Making a bootstrap see the offset charge of a loop of three Josephson junctions

Superconducting islands 1 and 2 and the ground, 0, are joined by the junctions 1–0, 1–2 (two pairs at a time, flux phase π) and 2–0 (area 0.5). A junction of the default area, 1, has capacitance C and Josephson energy 2, in units of e²/2C. A further capacitance 0.5C joins 1–2. H = 4(n − g)ᵀc⁻¹(n − g) + V, where c is the capacitance matrix in units of C, nⱼ = −i ∂/∂φⱼ counts Cooper pairs, with no cut-off, the offset charges are g = (0.5, 0.5), and
  V = −2 cos φ₁ − cos φ₂ + 2 cos(2φ₁ − 2φ₂).
Bound the ground energy E₀.

Bounds, including those on the charging energy, ε and the shift, are rounded outwards (lower ones down, upper ones up). Gaps and percentages come from the printed numbers.

Here c = [2.5, −1.5; −1.5, 2], so the charging energy at g = 0 is (32n₁² + 48n₁n₂ + 40n₂²)/11. With the offsets it is (32n₁² + 48n₁n₂ + 40n₂² − 56n₁ − 64n₂ + 30)/11. With uⱼ = exp(iφⱼ), n − g has the same commutators as n, so squares alone can't prove more than the ground energy at g = 0. But charges are integers, which makes each of these products P nonnegative:
  n₁(n₁ − 1), n₂(n₂ − 1), (n₁ + n₂ − 1)(n₁ + n₂ − 2), (n₁ − n₂)(n₁ − n₂ − 1)

Subtracting
  0.2n₂(n₂ − 1)
leaves the charging energy (160n₁² + 240n₁n₂ + 189n₂² − 280n₁ − 309n₂ + 150)/55, which is at least 0.05 for all real n. Its offset can only raise the energy, so E₀ ≥ 0.05 + min ε, where ε is the local energy of any exp F under (160n₁² + 240n₁n₂ + 189n₂²)/55 + V. Take
  F = 0.4 cos φ₁ + 0.2 cos φ₂ − 0.2 cos(2φ₁ − 2φ₂)
  ∂₁F = −0.4 sin φ₁ + 0.4 sin(2φ₁ − 2φ₂)
  ∂₂F = −0.2 sin φ₂ − 0.4 sin(2φ₁ − 2φ₂)
  ε = (−1265 − 2300 cos φ₁ − 860 cos φ₂ + 640 cos 2φ₁ + 480 cos(φ₁ + φ₂) − 480 cos(φ₁ − φ₂) + 189 cos 2φ₂ + 276 cos(2φ₁ − φ₂) + 320 cos(φ₁ − 2φ₂) + 1140 cos(2φ₁ − 2φ₂) − 320 cos(3φ₁ − 2φ₂) − 276 cos(2φ₁ − 3φ₂) + 436 cos(4φ₁ − 4φ₂))/2750
A sum of squares proves ε ≥ −1.56, so E₀ ≥ −1.51. On the charge states (−1, 1), (0, 0), (0, 1), (1, 0), (1, 1),
  H = [46/11, 0, −1, 0, 0; 0, 30/11, −0.5, −1, 0; −1, −0.5, 6/11, 0, −1; 0, −1, 0, 6/11, −0.5; 0, 0, −1, −0.5, 30/11],
and the vector (0.22, 0.4, 1, 0.72, 0.45) gives E₀ ≤ −0.32.

Level L imposes ⟨O†O⟩ ≥ 0 on products of up to L of V's exponentials, or up to L − 1 and one charge, and ⟨O†PO⟩ ≥ 0 on products of up to L − 1. The duals are checked exactly. The gap is the distance to the best upper bound, relative to the shift E₀(g) − E₀(0) ≈ 0.287.

L | free moments | lower bound without P | with P | gap | seconds
1 | 23 | −1.75 | −1.74 | 3.8 | 0.03
2 | 138 | −0.9770 | −0.7550 | 0.34 | 0.7

A trial state with all |nⱼ| ≤ 15 gives E₀ ≤ −0.657. At g = 0, the last bound without P and a similar trial state put E₀(0) in [−0.9770, −0.944], so the shift lies in [0.189, 0.320]. At level 2 the heaviest term with P is about 1.1 O†PO, with P = n₂(n₂ − 1) and O ≈ 1 + 0.1u₁²u₂⁻² + 0.1u₁⁻²u₂², rounded to tenths and without any smaller terms.

kept at level 2 (selected cases) | lower bound | part of the full gain
no P | −0.9770 | 0%
only ⟨P⟩ ≥ 0 | −0.9340 | 19.4%
only single islands' P | −0.7550 | 100%
only P = n₁(n₁ − 1) | −0.8962 | 36.4%
only P = n₂(n₂ − 1) | −0.7658 | 95.1%
only P = (n₁ + n₂ − 1)(n₁ + n₂ − 2) | −0.9770 | 0%
everything | −0.7550 | 100%

The last optimum without P has ⟨n⟩ = g, and its least ⟨P⟩ is ⟨n₂(n₂ − 1)⟩ = −0.11, which no integer charge allows.

As the first offset varies, with the products P shifted to follow it:

g₁ | E₀, from level 2 and a trial state
0 | [−0.681, −0.603]
0.1 | [−0.691, −0.610]
0.2 | [−0.717, −0.626]
0.3 | [−0.742, −0.642]
0.4 | [−0.76, −0.65]